Squares of spin sums for a Heisenberg magnet on a wheel with six spokes

Site i has spin sᵢ and spin vector Sᵢ (ħ = 1). Enclose the lowest eigenvalue E₀ of
  (a) H = 2S₁·S₂ + 2S₁·S₆ + S₁·S₇ + 2S₂·S₃ + S₂·S₇ + 2S₃·S₄ + S₃·S₇ + 2S₄·S₅ + S₄·S₇ + 2S₅·S₆ + S₅·S₇ + S₆·S₇, with all spins 7/2
  (b) H = 2S₁·S₂ + 2S₁·S₆ + S₁·S₇ + 2S₂·S₃ + S₂·S₇ + 2S₃·S₄ + S₃·S₇ + 2S₄·S₅ + S₄·S₇ + 2S₅·S₆ + S₅·S₇ + S₆·S₇, with all spins 5/2

Percentages come from the printed numbers, and those for product states are rounded up.

(a) Each Sᵢ² is a number, so any diagonal may be added to the matrix of couplings. The diagonal (4, 4, 4, 4, 4, 4, 1) makes it positive semidefinite:
  2H + 4S₁² + 4S₂² + 4S₃² + 4S₄² + 4S₅² + 4S₆² + S₇² = (1/4)(4S₁ + 2S₂ + 2S₆ + S₇)² + (1/4)(2S₂ + 4S₃ + 2S₄ + S₇)² + (1/2)(2S₂ − S₄ − S₆)² + (1/2)(S₄ + 2S₅ + S₆ + S₇)² + (1/2)(2S₄ + S₅ − S₆)² + (3/2)(S₅ + S₆)².
So E₀ ≥ −[4·(63/4) + 4·(63/4) + 4·(63/4) + 4·(63/4) + 4·(63/4) + 4·(63/4) + 63/4]/2 = −1575/8 = −196.875. Not every square can vanish:
  (2S₂ − S₄ − S₆)² ≥ 21. With A = S₂ and B = S₄ + S₆ it equals −2(A + B)² + 6A² + 3B², which is least when A + B, A and B have the spins 19/2, 7/2 and 6.
  (S₄ + 2S₅ + S₆ + S₇)² ≥ 27/4. With A = S₄ + S₆ + S₇ and B = S₅ it equals 2(A + B)² − A² + 2B², which is least when the spins are 3, 13/2 and 7/2.
This adds [(1/2)·21 + (1/2)·(27/4)]/2, and E₀ ≥ −3039/16 = −189.9375.

For an upper bound, take coherent spins in a plane, with sites 1 to 7 at 0°, 180°, 0°, 180°, 0°, 180°, 300°. Each bond gives its coupling times sᵢsⱼ times a cosine. Leaving out any zeros, ⟨H⟩ = (49/2)·(−1) + (49/2)·(−1) + (49/4)·(1/2) + (49/2)·(−1) + (49/4)·(−1/2) + (49/2)·(−1) + (49/4)·(1/2) + (49/2)·(−1) + (49/4)·(−1/2) + (49/2)·(−1) + (49/4)·(1/2) + (49/4)·(−1/2) = −147. For classical vectors of lengths sᵢ the same identity gives H ≥ −1225/8, so no product state is more than 4.2% deeper.

To do better, take the state with
  S₁ + S₃ + S₅ (spin 21/2) and S₂ + S₄ + S₆ (spin 21/2) coupled to spin 0, with scalar product −483/4
  S₇ᶻ = 7/2
In a group of sites at its largest spin p, Sᵢ acts as sᵢ/p times the group's spin, and an inner bond gives sᵢsⱼ. A bond between separate factors of the state gives ⟨Sᵢᶻ⟩⟨Sⱼᶻ⟩. This gives ⟨H⟩ = 2·(−161/12) + 2·(−161/12) + 2·(−161/12) + 2·(−161/12) + 2·(−161/12) + 2·(−161/12) = −161.

Hence −189.9375 ≤ E₀ ≤ −161, a gap of 18% of the trial energy's depth below the spectrum's mean (at 0).

(b) The diagonal (4, 4, 4, 4, 4, 4, 1) makes the couplings positive semidefinite:
  2H + 4S₁² + 4S₂² + 4S₃² + 4S₄² + 4S₅² + 4S₆² + S₇² = (1/4)(4S₁ + 2S₂ + 2S₆ + S₇)² + (1/4)(2S₂ + 4S₃ + 2S₄ + S₇)² + (1/2)(2S₂ − S₄ − S₆)² + (1/2)(S₄ + 2S₅ + S₆ + S₇)² + (1/2)(2S₄ + S₅ − S₆)² + (3/2)(S₅ + S₆)².
So E₀ ≥ −[4·(35/4) + 4·(35/4) + 4·(35/4) + 4·(35/4) + 4·(35/4) + 4·(35/4) + 35/4]/2 = −875/8 = −109.375. Also
  (2S₂ − S₄ − S₆)² ≥ 15. With A = S₂ and B = S₄ + S₆ it equals −2(A + B)² + 6A² + 3B², which is least when the spins are 13/2, 5/2 and 4.
  (S₄ + 2S₅ + S₆ + S₇)² ≥ 19/4. With A = S₄ + S₆ + S₇ and B = S₅ it equals 2(A + B)² − A² + 2B², which is least when the spins are 2, 9/2 and 5/2.
This adds [(1/2)·15 + (1/2)·(19/4)]/2, and E₀ ≥ −1671/16 = −104.4375.

For an upper bound, take coherent spins in a plane, with sites 1 to 7 at 0°, 180°, 0°, 180°, 0°, 180°, 300°. Then ⟨H⟩ = (25/2)·(−1) + (25/2)·(−1) + (25/4)·(1/2) + (25/2)·(−1) + (25/4)·(−1/2) + (25/2)·(−1) + (25/4)·(1/2) + (25/2)·(−1) + (25/4)·(−1/2) + (25/2)·(−1) + (25/4)·(1/2) + (25/4)·(−1/2) = −75. For classical vectors the same identity gives H ≥ −625/8, so no product state is more than 4.2% deeper.

To do better, take the state with
  S₁ + S₃ + S₅ (spin 15/2) and S₂ + S₄ + S₆ (spin 15/2) coupled to spin 0, with scalar product −255/4
  S₇ᶻ = 5/2
This gives ⟨H⟩ = 2·(−85/12) + 2·(−85/12) + 2·(−85/12) + 2·(−85/12) + 2·(−85/12) + 2·(−85/12) = −85.

Hence −104.4375 ≤ E₀ ≤ −85, a gap of 23% of the trial energy's depth below the spectrum's mean (at 0).